Magnetization steps of spins 1 on a 9-site fragment of the face-centred cubic lattice

All 9 sites have spin s = 1. H = Σ J Sᵢ·Sⱼ over 14 bonds:
J = 1 on 1–3, 1–4, 1–5, 2–5, 2–6, 3–4, 3–7, 4–5, 4–7, 5–6, 5–7, 7–8, 7–9, 8–9
Bound the lowest energy E(S) of each total spin. With M the total Sᶻ, which M are provably the ground state's in H − hM?

Bounds on E(S) are rounded outwards (lower ones down, upper ones up), and the largest ε is rounded up. Gaps, steps and percentages come from the printed numbers.

The polarized state has E(9) = 14×1 = 14. A magnon Σ uᵢS⁻ᵢ lowers this by ε if εuᵢ = Σⱼ J sⱼ(uᵢ − uⱼ). Here Σⱼ J sⱼ is 3 on {1,3}, 2 on {2,6,8,9}, 4 on {4} and 5 on {5,7}, which leads to ε(ε − 3)²(ε³ − 11ε² + 31ε − 15)(ε³ − 11ε² + 35ε − 27) = 0. The largest ε is the top root of ε³ − 11ε² + 31ε − 15, just under 6.7178. With each spin split into 2s spins 1/2, magnons are bosons whose hard cores and SᶻSᶻ repulsion (J > 0) only raise the energy, so E(9 − k) ≥ 14 − 6.7178k, and ε is the saturation field.

For S = 7, split H − 5.4M into solvable pieces, whose minima add up to a lower bound. S(A) sums the spins on the sites A, and a ⊗ b → c gives the sizes of two spins and of their sum. M′ is a piece's own M:
  0.1 S₁·S₃ − 0.2M′ is least at 1 ⊗ 1 → 1: 0.1×(−1) − 0.2×1 = −0.3
  0.8 S₂·S₆ − 2.2M′ is least at 1 ⊗ 1 → 2: 0.8×1 − 2.2×2 = −3.6; likewise S₈·S₉
  0.2 S₅·S₇ − 0.2M′ is least at 1 ⊗ 1 → 0: 0.2×(−2) − 0.2×0 = −0.4
  0.7 S₅·S(1,2,6) − 2.2M′ is least at 1 ⊗ 3 → 3: 0.7×(−1) − 2.2×3 = −7.3; likewise S₇·S(3,8,9)
  0.1 S₅·S(2,4,6) − 0.4M′ is least at 1 ⊗ 3 → 3: 0.1×(−1) − 0.4×3 = −1.3; likewise S₇·S(4,8,9)
  0.4 S(1,3,4)² − 2.4M′ is least at spin 2: 0.4×6 − 2.4×2 = −2.4
  0.1 S(1,4,5)² − 0.4M′ is least at spin 1: 0.1×2 − 0.4×1 = −0.2; likewise S(3,4,7)²
  0.1 S(2,5,6)² − 0.6M′ is least at spin 2: 0.1×6 − 0.6×2 = −0.6; likewise S(7,8,9)²
  0.35 S(4,5,7)² − 1.4M′ is least at spin 1: 0.35×2 − 1.4×1 = −0.7
  0.1 S(1,7)·S(3,5) − 0.2M′ is least at 2 ⊗ 2 → 1: 0.1×(−5) − 0.2×1 = −0.7
Bonds in several pieces get their full J: 0.8 + 2×0.1 = 1 on 1–3; 0.8 + 0.2 = 1 on 1–4, 2–6; 0.7 + 0.2 + 0.1 = 1 on 1–5, 2–5, 4–5, 5–7 (and bonds equivalent by symmetry). The pieces' fields total 2.4 + 2.2 + 0.4 + 2×0.2 = 5.4 on 1, 3; 2×2.2 + 0.6 + 0.4 = 5.4 on 2, 6, 8, 9; 2.4 + 1.4 + 4×0.4 = 5.4 on 4; 2.2 + 1.4 + 0.6 + 2×0.4 + 2×0.2 = 5.4 on 5, 7. Subtract the squares' s(s+1) terms, 6.9. The sum is −0.3 − 2×3.6 − 0.4 − 2×7.3 − 2×1.3 − 2.4 − 2×0.2 − 2×0.6 − 0.7 − 0.7 − 6.9 = −37.4, so at M = S, E(S) ≥ −37.4 + 5.4S.

A moment bound minimizes ⟨H⟩ requiring only ⟨O†O⟩ ≥ 0 for spin polynomials O of a given degree (at degree 3, scalars and vectors on connected sites), and that S² acts as S(S+1) in the moments used. From degree 2 it also uses two facts about a sector's lowest state: ⟨[H, Sᵢ·Sⱼ×Sₖ]⟩ = 0, and ⟨[O, [H, O]]⟩ ≥ 0 for O = Σ c Sᵢ·Sⱼ. At S = 7 the sizes are 13 (<0.1 s), 181 (<0.1 s) and 676 (0.4 s) moments. Certified bounds on E(S), with the pieces retuned for each S:
S | multiplets | magnons ≥ | pieces ≥ | degree 1 ≥ | degree 2 ≥ | degree 3 ≥ | trial ≤
8 | 8 | 7.282 | 7.000 | −1.981 | 7.236 | 7.282 | 7.283
7 | 36 | 0.564 | 0.428 | −5.988 | 1.612 | 1.721 | 1.723
6 | 111 | −6.154 | −4.648 | −8.877 | −2.754 | −2.606 | −2.600
5 | 258 | −12.872 | −8.264 | −10.856 | −5.887 | −5.717 | −5.708
4 | 468 | −19.589 | −10.334 | −12.415 | −7.936 | −7.715 | −7.659
3 | 672 | −26.307 | −12.334 | −13.612 | −9.450 | −9.196 | −9.077
2 | 750 | −33.025 | −13.500 | −14.445 | −10.552 | −10.343 | −10.301
1 | 603 | −39.743 | −14.500 | −14.909 | −11.233 | −11.014 | −10.976
0 | 232 | −46.461 | −15.000 | −14.908 | −11.448 | −11.174 | −11.169

Relative to the spectrum's width, about 14 + 11.169 = 25.169, the worst gaps to the trial energies are 140% for magnons (at S = 0), 15% for pieces (at S = 0), 37% for degree 1 (at S = 8), 1.5% for degree 2 (at S = 3) and 0.47% for degree 3 (at S = 3).

M = S is lowest wherever its trial energy − hS is below the lower bound − hS′ of every other spin S′. That proves these steps below saturation:
  M = 0 between h = 0 and −11.014 + 11.169 = 0.155
  M = 1 between h = −10.976 + 11.174 = 0.198 and −10.343 + 10.976 = 0.633
  M = 2 between h = −10.301 + 11.014 = 0.713 and −9.196 + 10.301 = 1.105
  M = 3 between h = −9.077 + 10.343 = 1.266 and −7.715 + 9.077 = 1.362
  M = 4 between h = −7.659 + 9.196 = 1.537 and −5.717 + 7.659 = 1.942
  M = 5 between h = −5.708 + 7.715 = 2.007 and −2.606 + 5.708 = 3.102
  M = 6 between h = −2.6 + 5.717 = 3.117 and 1.721 + 2.6 = 4.321
  M = 7 between h = 1.723 + 2.606 = 4.329 and 7.282 − 1.723 = 5.559
  M = 8 between h = 7.283 − 1.721 = 5.562 and 14 − 7.283 = 6.717
The widest of these, at 7/9 of the full M, spans 18% of the saturation field.